Ground state of a quantum tree with six Dirichlet ends

The wires are AC, DF, IJ, BO, JO, JO, KO of length 1; AB, IK, IL, DO, KO of length 2; AD, BE, FG, FH, FI of length 3. On each, the Hamiltonian is −d²/dx². At an end marked O, ψ = 0. At the vertices A to L, ψ is continuous and its outgoing slopes add up to zero. Bound the lowest level λ₁.

Bounds are rounded outwards (lower ones down, upper ones up), and the tabulated energies are rounded up. Gaps come from the printed bounds.

The total length is 32, and cutting AC, BE, FG, FH or IL would isolate a part from O, so rearrangement onto an interval with one free end gives λ₁ ≥ π²/4096 ≥ 0.00240.

The torsion function w solves −w″ = 1. Its vertex values, named after the vertices, obey Σ(own − neighbour's)/ℓ = Σℓ/2, summed over a vertex's wires, of lengths ℓ:

11A − 3B − 6C − 2D = 18
−3A + 11B − 2E = 18
−2A + 2C = 1
−2A + 11D − 6F = 18
−2B + 2E = 9
−3D + 6F − G − H − I = 15
−2F + 2G = 9
−2F + 2H = 9
−2F + 14I − 6J − 3K − 3L = 24
−2I + 6J = 3
−I + 4K = 5
−I + L = 2

So (A, B, C, D, E, F, G, H, I, J, K, L) = (9708, 5174, 10031, 9726, 8081, 12657, 15564, 15564, 5946, 2305, 2294, 7238)/646.

wire | ℓ | w, with x from the first end | maximum | ∫w | ∫w²
AB | 2 | 4854/323 − 1621x/646 − x²/2 | 15.03 at A | 23.704 | 289.19
AC | 1 | 4854/323 + x − x²/2 | 15.53 at C | 15.361 | 235.99
AD | 3 | 4854/323 + 975x/646 − x²/2 | 16.17 at x = 975/646 | 47.375 | 748.48
BE | 3 | 2587/323 + 3x − x²/2 | 12.51 at E | 33.028 | 369.01
DF | 1 | 4863/323 + 1627x/323 − x²/2 | 19.59 at F | 17.408 | 304.74
FG | 3 | 12657/646 + 3x − x²/2 | 24.093 at G | 67.779 | 1536.71
FH | 3 | 12657/646 + 3x − x²/2 | 24.093 at H | 67.779 | 1536.71
FI | 3 | 12657/646 − 634x/323 − x²/2 | 19.59 at F | 45.446 | 715.76
IJ | 1 | 2973/323 − 1659x/323 − x²/2 | 9.204 at I | 6.470 | 44.50
IK | 2 | 2973/323 − 590x/323 − x²/2 | 9.204 at I | 13.422 | 95.45
IL | 2 | 2973/323 + 2x − x²/2 | 11.20 at L | 21.075 | 222.80
BO | 1 | 2587/323 − 4851x/646 − x²/2 | 8.009 at B | 4.088 | 22.06
DO | 2 | 4863/323 − 4217x/646 − x²/2 | 15.06 at D | 15.722 | 161.42
JO | 1 | 2305/646 − 991x/323 − x²/2 | 3.568 at J | 1.867 | 4.55
JO | 1 | 2305/646 − 991x/323 − x²/2 | 3.568 at J | 1.867 | 4.55
KO | 1 | 1147/323 − 1971x/646 − x²/2 | 3.551 at K | 1.859 | 4.51
KO | 2 | 1147/323 − 501x/646 − x²/2 | 3.551 at K | 4.218 | 11.04

For a positive function, the least value of −w″/w is a lower bound (Barta), so λ₁ ≥ 1/max w ≥ 0.04150. As a trial state, w gives λ₁ ≤ ∫w/∫w² ≈ 388.47/6307.5, at most 0.06159.

Grounding one more vertex (ψ = 0 there) gives a lowest level of at most λ₂. The new torsion function peaks at 708/35 for A, 975/43 for B, 21.53 for C, 12.07 for D, 23.60 for E, 211/20 for F, 15.95 for G, 15.95 for H, 219/11 for I, 23.05 for J, 23.49 for K and 294/13 for L. With F grounded it has A = 183/20, B = 121/20, C = 193/20, D = 33/10, E = 211/20, G = 9/2, H = 9/2, I = 49/11, J = 131/66, K = 26/11, L = 71/11 and peaks at E, so Barta gives λ₂ ≥ 0.0947.

With more digits, the energy of w is 388.468/6307.48 ≈ 0.0615885, and its variance is 32/6307.48 − 0.0615885² ≈ 0.0012802. Temple's bound is 0.0615885 − 0.0012802/(0.0947 − 0.0615885), so λ₁ ≥ 0.02292, no better than Barta's 0.04150. Each further step solves −v″ = w and replaces w by v. The table gives its energy and variance, and Temple's bound both with λ₂ ≥ 0.0947 and with λ₂ ≥ 0.129, which an exact count of levels proves.

step | upper | variance | lower, with 0.0947 | with 0.129 | smaller gap/upper | time so far
1 | 0.06159 | 0.0012802 | 0.02292 | 0.04259 | 31% | <1 ms
2 | 0.057913 | 4.714×10⁻⁵ | 0.05663 | 0.05724 | 1.2% | 3 ms
3 | 0.057525 | 6.1×10⁻⁶ | 0.057360 | 0.057439 | 0.15% | 5 ms
4 | 0.057464 | 1.04×10⁻⁶ | 0.057436 | 0.057449 | 0.026% | 8 ms